Density-matrix bounds for PF₂ as the P–F1 bond stretches, (5e, 5o)

The model geometry is C2v, with these bond lengths in Å: each P–F 1.61. Angle: F1–P–F2 99°. From there P–F1 is set to r = 1.4, 1.61, 1.9, 2.3, 2.7, 3.2 and 4 Å, the pieces moving rigidly. At each point H is the Coulomb Hamiltonian of 5 electrons in the 5 natural orbitals of a ²A″ CASSCF/cc-pVDZ solution, with 14 inner orbitals (11 a′, 3 a″) kept full. This finite model is defined by its integrals in double precision, and its lower bounds say nothing about the continuum.

Orbitals at 1.61 Å (Cs labels; main atomic weights; outer means beyond the valence shells):
1 (a′): σ(P–F); F 2p 69%, P 3p 23%
2 (a′): σ(P–F); F 2p 78%, P 3p 14%
3 (a″): P 3pπ
4 (a′): σ*(P–F); P 3p 45%, F 2p 18%, non-valence 20%
5 (a′): partly outer

E(r) is H's lowest doublet eigenvalue, in millihartree (mEh) from −539.634 hartree. The correlation energy will mean its depth below Φ, the high-spin determinant of these orbitals with most weight in that state. How do the lower bounds hold up along this path, and what do they prove about its shape?

Energy bounds are rounded outwards (lower ones down, upper ones up). The gaps and percentages that follow come from the printed numbers, and are rounded up where marked ≤.

⟨H⟩ is linear in the one- and two-electron density matrices (the moments), so its minimum under conditions that every state obeys is a lower bound, here certified in interval arithmetic. The minimizing moments are called the optimum. With annihilators a, occupations n = a†a and their total N, ⟨B†B⟩ ≥ 0 for any linear combination B of monomials aa (D), a†a† (Q) or a†a (G). For aaa (T1) or a†aa (T2), the three-electron terms cancel in ⟨B†B + BB†⟩ ≥ 0. With S_z = S = 1/2, the sum rules are ⟨X(N↑ − 3)⟩ = ⟨X(N↓ − 2)⟩ = ⟨XS₊⟩ = 0 for X = 1 or a†a.

Full CI gives the trial state Ψ (²A″), which is numerically exact, so the gaps below are the lower bounds' own slack.
r | natural occupations | weight of Φ | correlation energy | E ≤
1.4 Å | 1.99 1.98 1.00 0.02 0.01 | 0.99 | 34.3 | 7.940
1.61 Å | 1.98 1.98 1.00 0.02 0.01 | 0.98 | 40.2 | −40.104
1.9 Å | 1.98 1.95 1.00 0.05 0.02 | 0.97 | 51.4 | −15.985
2.3 Å | 1.98 1.83 1.00 0.17 0.02 | 0.90 | 82.7 | 40.386
2.7 Å | 1.98 1.53 1.00 0.47 0.02 | 0.72 | 144 | 71.357
3.2 Å | 1.98 1.22 1.00 0.78 0.02 | 0.51 | 220 | 81.561
4 Å | 1.98 1.05 1.00 0.95 0.02 | 0.40 | 286 | 83.814
At 3.2 Å and 4 Å, Φ is a poor reference. It may lie well above the Hartree–Fock determinant, which would make the relative gaps there look smaller.

Lower bounds, with each gap as a share of the correlation energy:
r | DQ | DQG | DQG+T1 | DQG+T1+T2
1.4 Å | −1.99 (29%) | 7.897 (0.13%) | 7.938 (≤ 0.0059%) | 7.939 (≤ 0.0030%)
1.61 Å | −53.09 (32%) | −40.187 (0.21%) | −40.108 (0.010%) | −40.105 (≤ 0.0025%)
1.9 Å | −29.17 (26%) | −16.125 (0.27%) | −15.995 (0.019%) | −15.986 (≤ 0.0020%)
2.3 Å | 28.64 (14%) | 40.166 (0.27%) | 40.357 (0.035%) | 40.385 (≤ 0.0013%)
2.7 Å | 59.43 (8.3%) | 71.094 (0.18%) | 71.313 (0.031%) | 71.356 (≤ 0.00070%)
3.2 Å | 68.75 (5.8%) | 81.317 (0.11%) | 81.544 (0.0077%) | 81.560 (≤ 0.00046%)
4 Å | 70.06 (4.8%) | 83.603 (0.074%) | 83.808 (0.0021%) | 83.813 (≤ 0.00035%)
mean seconds | 0.05 | 0.1 | 0.2 | 0.8

Next is the DQG optimum, uncertified. An eigenvalue is the least value of a condition's mean square over B with coefficients of norm 1 (– if above −10⁻⁵).
r | DQG gap | largest difference from Ψ's occupations | T1 eigenvalue | T2 eigenvalue | gap closed by T1
1.4 Å | 0.043 | < 0.0001 | −0.00007 | −0.00011 | 95%
1.61 Å | 0.083 | 0.0002 | −0.00016 | −0.00027 | 95%
1.9 Å | 0.140 | 0.0001 | −0.00039 | −0.00062 | 93%
2.3 Å | 0.220 | 0.0003 | −0.00073 | −0.0012 | 87%
2.7 Å | 0.263 | 0.0003 | −0.0023 | −0.0036 | 83%
3.2 Å | 0.244 | 0.0005 | −0.0057 | −0.0076 | 93%
4 Å | 0.211 | 0.0005 | −0.0061 | −0.0078 | 97%

At 1.61 Å, Ψ has the leading weights |22100⟩ 0.982, |11111⟩ 0.0084, |02120⟩ 0.0030 (digits are occupations of that point's natural orbitals, in order). The DQG optimum violates T1, for example on orbitals 1, 2 [σ(P–F)] and 5 [partly outer]. Take B₁ = a₅↑a₁↓a₁↑ and B₂ = a₅↑a₂↓a₂↑ (braces are anticommutators).
rounded mean of | Ψ | DQG
{B₁†, B₁} = n₁↑n₁↓n₅↑ + (1−n₁↑)(1−n₁↓)(1−n₅↑) = 1 − n₁↑ − n₁↓ − n₅↑ + n₁↑n₁↓ + n₁↑n₅↑ + n₁↓n₅↑ | 0.00491 | 0.00571
{B₂†, B₂} = n₂↑n₂↓n₅↑ + (1−n₂↑)(1−n₂↓)(1−n₅↑) | 0.00428 | 0.00409
{B₁†, B₂} = [n₅↑ + (1−n₅↑)]a†₁↑a†₁↓a₂↓a₂↑ = a†₁↑a†₁↓a₂↓a₂↑ | 0.00455 | 0.00491
In the last column the cross term's size exceeds the Cauchy–Schwarz limit √(0.00571×0.00409) = 0.00483. For B = 4B₁ − 5B₂, ⟨B†B + BB†⟩ = 16×0.00571 + 25×0.00409 − 40×0.00491 = −0.00279, against 0.00356 in Ψ. Alone, this 2×2 block gives E ≥ −40.184, closing 3.6% of the gap.

That optimum also violates T2, for example on orbitals 1, 2 [σ(P–F)], 4 [σ*(P–F)] and 5 [partly outer]. Take B₁ = a†₄↓a₅↑a₁↓ and B₂ = a†₅↓a₅↑a₂↓.
rounded mean of | Ψ | DQG
{B₁†, B₁} = n₁↓(1−n₄↓)n₅↑ + (1−n₁↓)n₄↓(1−n₅↑) = n₄↓ − n₁↓n₄↓ + n₁↓n₅↑ − n₄↓n₅↑ | 0.00493 | 0.00569
{B₂†, B₂} = n₂↓n₅↑(1−n₅↓) + (1−n₂↓)(1−n₅↑)n₅↓ | 0.00428 | 0.00383
{B₁†, B₂} = −[n₅↑ + (1−n₅↑)]a†₁↓a†₅↓a₄↓a₂↓ = −a†₁↓a†₅↓a₄↓a₂↓ | 0.00453 | 0.00474
In the last column the cross term's size exceeds the Cauchy–Schwarz limit √(0.00569×0.00383) = 0.00467. For B = 3B₁ − 4B₂, ⟨B†B + BB†⟩ = 9×0.00569 + 16×0.00383 − 24×0.00474 = −0.00127, against 0.00413 in Ψ. Alone, this 2×2 block gives E ≥ −40.185, closing 2.4% of the gap.

At 2.7 Å, where the DQG gap is largest in mEh, Ψ has the leading weights |22100⟩ 0.722, |20120⟩ 0.199, |21110⟩ 0.069. The DQG optimum violates T1, for example on orbitals 1 [σ(P–F2)], 2 [σ(P–F1)], 4 [σ*(P–F1)] and 5 [σ*(P–F2)]. Take B₁ = a₅↑a₂↓a₁↓ and B₂ = a₅↓a₄↑a₁↓.
rounded mean of | Ψ | DQG
{B₁†, B₁} = n₁↓n₂↓n₅↑ + (1−n₁↓)(1−n₂↓)(1−n₅↑) = 1 − n₁↓ − n₂↓ − n₅↑ + n₁↓n₂↓ + n₁↓n₅↑ + n₂↓n₅↑ | 0.0000 | 0.0009
{B₂†, B₂} = n₁↓n₄↑n₅↓ + (1−n₁↓)(1−n₄↑)(1−n₅↓) | 0.0001 | 0.0000
{B₁†, B₂} = [n₁↓ + (1−n₁↓)]a†₂↓a†₅↑a₅↓a₄↑ = a†₂↓a†₅↑a₅↓a₄↑ | 0.0000 | −0.0023
In the last column B₂ has a mean square of about zero, which by Cauchy–Schwarz leaves no room for such a cross term. For B = B₁ + B₂, ⟨B†B + BB†⟩ = 0.0009 + 0.0000 − 2×0.0023 = −0.0037, against 0.0001 in Ψ. Alone, this 2×2 block gives E ≥ 71.125, closing 12% of the gap.

That optimum also violates T2, for example on orbitals 1 [σ(P–F2)], 2 [σ(P–F1)], 4 [σ*(P–F1)] and 5 [σ*(P–F2)]. Take B₁ = a†₂↓a₅↓a₁↑ and B₂ = a†₄↑a₅↑a₁↑.
rounded mean of | Ψ | DQG
{B₁†, B₁} = n₁↑(1−n₂↓)n₅↓ + (1−n₁↑)n₂↓(1−n₅↓) = n₂↓ − n₁↑n₂↓ + n₁↑n₅↓ − n₂↓n₅↓ | 0.0001 | 0.0009
{B₂†, B₂} = n₁↑(1−n₄↑)n₅↑ + (1−n₁↑)n₄↑(1−n₅↑) | 0.0001 | 0.0001
{B₁†, B₂} = −[n₁↑ + (1−n₁↑)]a†₄↑a†₅↓a₅↑a₂↓ = −a†₄↑a†₅↓a₅↑a₂↓ | 0.0000 | 0.0023
In the last column the cross term's size exceeds the Cauchy–Schwarz limit √(0.0009×0.0001) = 0.0003. For B = B₁ − B₂, ⟨B†B + BB†⟩ = 0.0009 + 0.0001 − 2×0.0023 = −0.0036, against 0.0002 in Ψ. Alone, this 2×2 block gives E ≥ 71.124, closing 11% of the gap.

At 4 Å, Ψ has the leading weights |22100⟩ 0.399, |20120⟩ 0.348, |21110⟩ 0.244. The DQG optimum violates T2, for example on orbitals 1 [σ(P–F2)], 2 [σ(P–F1)], 4 [σ*(P–F1)] and 5 [σ*(P–F2)]. Take B₁ = a†₂↓a₅↓a₁↑ and B₂ = a†₄↑a₅↑a₁↑.
rounded mean of | Ψ | DQG
{B₁†, B₁} = n₁↑(1−n₂↓)n₅↓ + (1−n₁↑)n₂↓(1−n₅↓) = n₂↓ − n₁↑n₂↓ + n₁↑n₅↓ − n₂↓n₅↓ | 0.0000 | 0.0011
{B₂†, B₂} = n₁↑(1−n₄↑)n₅↑ + (1−n₁↑)n₄↑(1−n₅↑) | 0.0001 | 0.0001
{B₁†, B₂} = −[n₁↑ + (1−n₁↑)]a†₄↑a†₅↓a₅↑a₂↓ = −a†₄↑a†₅↓a₅↑a₂↓ | 0.0000 | 0.0044
In the last column the cross term's size exceeds the Cauchy–Schwarz limit √(0.0011×0.0001) = 0.0003. For B = B₁ − B₂, ⟨B†B + BB†⟩ = 0.0011 + 0.0001 − 2×0.0044 = −0.0076, against 0.0001 in Ψ. Alone, this 2×2 block, the better of two tried, gives E ≥ 83.710, closing 51% of the gap.

One point's lower bound and another's upper bound enclose E(4 Å) − E(1.61 Å), which the trial energies put at 123.918.
conditions | at least | at most | width over that
DQG | 83.603 − (−40.104) = 123.707 | 83.814 − (−40.187) = 124.001 | 0.24%
DQG+T1 | 83.808 − (−40.104) = 123.912 | 83.814 − (−40.108) = 123.922 | 0.0081%
DQG+T1+T2 | 83.813 − (−40.104) = 123.917 | 83.814 − (−40.105) = 123.919 | 0.0016%
DQ proves that 1.61 Å is the lowest of these points in this orbital space.